Spectral gap of a quantum graph with seven vertices and 13 wires

The wires are AB, AC, AD, AF, CD, CG, DG, EF of length 1; BE, BG, CF, DE, FG of length 2. The Hamiltonian is −d²/dx², with ψ continuous and outgoing slopes that add up to zero at each vertex, so λ₁ = 0. Bound the gap λ₂. Does deleting a wire raise it or lower it?

Bounds are rounded outwards (lower ones down, upper ones up). Percentages and ratios come from the printed bounds.

No single cut disconnects the graph, so rearrangement compares it with a ring of the same length 18: λ₂ ≥ π²/81 ≥ 0.121.

From above, take ψ linear on each wire, with A = −1, B = 8, C = −7, D = −4, E = 11, F = 0, G = −6.

wire | ℓ | ∫ψ′² | ∫ψ | ∫ψ²
AB | 1 | 81 | 7/2 | 19
AC | 1 | 36 | −4 | 19
AD | 1 | 9 | −5/2 | 7
AF | 1 | 1 | −1/2 | 1/3
BE | 2 | 9/2 | 19 | 182
BG | 2 | 98 | 2 | 104/3
CD | 1 | 9 | −11/2 | 31
CF | 2 | 49/2 | −7 | 98/3
CG | 1 | 1 | −13/2 | 127/3
DE | 2 | 225/2 | 7 | 62
DG | 1 | 4 | −5 | 76/3
EF | 1 | 121 | 11/2 | 121/3
FG | 2 | 18 | −6 | 24
all | 18 | 1039/2 | 0 | 1559/3

Its mean is zero, so λ₂ ≤ (1039/2)/(1559/3) = 3117/3118 ≤ 0.9997.

On all such functions, ∫ψ′² − 0.99∫ψ² has the diagonal (2.68, 0.35, 1.85, 1.85, 0.35, 1.02, 1.02) and the off-diagonals −1.165 for ℓ = 1 and −0.83 for ℓ = 2. Of its pivots 2.68, −0.156, 2.98, 2.98, 1.14, 1.44, 0.117, one is negative, so these functions' gap exceeds 0.99. The rest of a general ψ vanishes at the vertices, adds its energy without a cross term, and costs at least π²/4. By Cauchy–Schwarz, 1/λ₂ ≤ 1/0.99 + 4/π², so λ₂ ≥ 0.7065. Dividing the wires into equal elements, the same two arguments give:

length | nodes | lower | upper | width/upper | time
1 | 12 | 0.797 | 0.868 | 8.2% | 1 ms
1/2 | 30 | 0.808 | 0.825 | 2.1% | 1 ms
1/4 | 66 | 0.8104 | 0.8147 | 0.53% | 4 ms
1/8 | 138 | 0.8109 | 0.8121 | 0.15% | 10 ms

On a wire of length ℓ, a solution of energy k² is fixed by its end values, which allows an exact count. The number of levels below k² is Σ⌊kℓ/π⌋ plus the number of negative Gaussian pivots of the vertex matrix with diagonal Σ cot kℓ and off-diagonals −1/sin kℓ.

Here every kℓ is below π, so only the pivots count.

k | pivots, A to G | count
0.90065 | 3.17, −0.190, 3.01, 2.96, 1.81, 1.15, 0.00021 | 1
0.90066 | 3.17, −0.191, 3.01, 2.96, 1.81, 1.15, −0.00032 | 2

The count alone gives 0.811170 ≤ λ₂ ≤ 0.811189, and its lower bound is 6.7 times the first one.

Deleting a wire removes both a connection and some length. The same count is repeated for each wire.

deleted | trial ψ at its vertices | new λ₂ ≥ | new λ₂ ≤ | change of midpoint
DE | −4, 11 | 0.70697 | 0.70698 | −13%
BG | 8, −6 | 0.68674 | 0.68675 | −15%
EF | 11, 0 | 0.48871 | 0.48872 | −40%
AB | −1, 8 | 0.52700 | 0.52701 | −35%
CF | −7, 0 | 0.81456 | 0.81457 | +0.42%
AC | −1, −7 | 0.74796 | 0.74797 | −7.8%
FG | 0, −6 | 0.81233 | 0.81234 | +0.14%
AD | −1, −4 | 0.79954 | 0.79955 | −1.4%
BE | 8, 11 | 0.75970 | 0.75971 | −6.3%
CD | −7, −4 | 0.79368 | 0.79369 | −2.2%
DG | −4, −6 | 0.77915 | 0.77916 | −3.9%
AF | −1, 0 | 0.76887 | 0.76888 | −5.2%
CG | −7, −6 | 0.80463 | 0.80464 | −0.81%

Among these, the largest rise is 0.42%, for CF, and the largest fall is 40%, for EF.